A parabolic quantum dot with Dresselhaus coupling in a magnetic field

An electron in the continuum plane has H = ½π² + 18r² + (1/3)(σ_xπ_x − σ_yπ_y) + σ_z, with π = p + 1.75(−y, x) for a field B = 3.5, Pauli matrices σ and ħ = m = e = 1. Enclose E, the lowest level with J = L_z − σ_z/2 = 3/2.

Bounds, including intermediate ones, are rounded outwards (lower ones down, upper ones up). Relative gaps and percentages come from the printed numbers.

The Fock–Darwin frequencies are Ω = √(36 + 3.0625) = 6.25 and Ω ± B/2 = 8 and 4.5. With n₊ and n₋ circular quanta, L_z = n₊ − n₋ and the energy is 6.25 + 8n₊ + 4.5n₋ + σ_z. The coupling raises n₊ while turning ↓ to ↑, with the squared element (1/3·8)²(n₊ + 1)/6.25 = (256/225)(n₊ + 1), and raises n₋ while turning ↑ to ↓, with 0.36(n₋ + 1). The sector is a chain with energies aᵢ and bonds bᵢ from i to i + 1:
i | n₊, n₋, spin | aᵢ | bᵢ²
0 | 1, 0, ↓ | 13.25 | 512/225
1 | 2, 0, ↑ | 23.25 | 0.36
2 | 2, 1, ↓ | 25.75 | 256/75
3 | 3, 1, ↑ | 35.75 | 0.72
4 | 3, 2, ↓ | 38.25 | 1024/225
5 | 4, 2, ↑ | 48.25 | 1.08

Read as a gauge field, the coupling costs 1/9, and the diamagnetic inequality gives H ≥ 6 − 1/9 − 1 = 44/9. Completing a square on each mode instead leaves 6.25 − 1 − 32/225 for ↓ and 6.25 + 1 − 0.08 for ↑, so H ≥ 4597/900.

Cutting the chain gives upper bounds. For lower bounds, Cauchy–Schwarz trades each bond b of the tail for shifts −w and −b²/w of its two sites. If the tail then stays above ε, there are at most as many levels below ε as negative pivots dᵢ = aᵢ − ε − bᵢ²/dᵢ₊₁.

Keep 3 sites, with w alternating between 0.16 and 0.029 from b₂ on. Site 3 becomes 35.75 − 0.029 − (256/75)/0.16 ≥ 14.3876666, and site 4 becomes 38.25 − 0.16 − 0.72/0.029 ≥ 13.2624137. Every two sites these rise by 5.4 and 0.086. At ε = 13.0267872:
  d₂ = 12.7232128 − 0.16 ≈ 12.5632
  d₁ = 10.2232128 − 0.36/12.5632 ≈ 10.1945577
  d₀ = 0.2232128 − (512/225)/10.1945577 ≈ 0.000000021
With no negative pivots, E ≥ 13.0267872. The plain cut at ε = 13.0267950 has
  d₂ = 12.723205
  d₁ = 10.223205 − 0.36/12.723205 ≈ 10.19491024
  d₀ = 0.223205 − (512/225)/10.19491024 ≈ −0.000000060
With one negative pivot, E ≤ 13.0267950.

Keep 4 sites, with w alternating between 0.029 and 0.13 from b₃ on. Site 4 becomes 38.25 − 0.13 − 0.72/0.029 ≥ 13.2924137931, and site 5 becomes 48.25 − 0.029 − (1024/225)/0.13 ≥ 13.2124529914. Every two sites these rise by 0.086 and 3.7. At ε = 13.0267876891:
  d₃ = 22.7232123109 − 0.029 ≈ 22.6942123
  d₂ = 12.7232123109 − (256/75)/22.6942123 ≈ 12.57280686
  d₁ = 10.2232123109 − 0.36/12.57280686 ≈ 10.1945790865
  d₀ = 0.2232123109 − (512/225)/10.1945790865 ≈ 0.000000000098
With no negative pivots, E ≥ 13.0267876891. The plain cut at ε = 13.0267876986 has
  d₃ = 22.7232123014
  d₂ = 12.7232123014 − (256/75)/22.7232123 ≈ 12.5729987978
  d₁ = 10.2232123014 − 0.36/12.5729987978 ≈ 10.194579514124
  d₀ = 0.2232123014 − (512/225)/10.194579514124 ≈ −0.000000000039
With one negative pivot, E ≤ 13.0267876986.

In exact arithmetic, with gaps relative to the oscillator energy 6.25:
sites | first w | lower | upper | relative gap | seconds
1 | 0.23 | 13.01 | 13.26 | 0.040 | 0.03
2 | 0.029 | 13.02677 | 13.02740 | 1.0e-4 | 0.04
3 | 0.16 | 13.0267872 | 13.0267950 | 1.2e-6 | 0.04
4 | 0.029 | 13.0267876891 | 13.0267876986 | 1.5e-9 | 0.04

The eigenstate's weights on sites 0 to 3 are about 0.9785, 0.0214, 4.9e-5 and 3.2e-7 (uncertified). They give ⟨σ_z⟩ ≈ −0.957. Second-order perturbation theory from site 0 gives 13.25 − (512/225)/10 ≈ 13.02244, which is below the best lower bound by 0.070% of 6.25.

The lowest level at six values of J:
J | without the coupling | lower | upper
3/2 | 13.25 | 13.02678 | 13.02679
1/2 | 5.25 | 5.13717 | 5.13718
−1/2 | 7.25 | 7.10886 | 7.10887
−3/2 | 11.75 | 11.48125 | 11.48126
−5/2 | 16.25 | 15.86389 | 15.86390
−7/2 | 20.75 | 20.25464 | 20.25465
Of these, J = 1/2 is the lowest. Any other J has n₊ ≥ 2 or n₋ ≥ 4, so its quanta carry at least 16. Completing squares with a share 0.1 of that energy absorbs the coupling, and leaves at least 6.25 + 0.9·16 + min(−1 − (32/225)/0.1, 1 − 0.08/0.1) ≥ 18.227, so J = 1/2 is the ground state.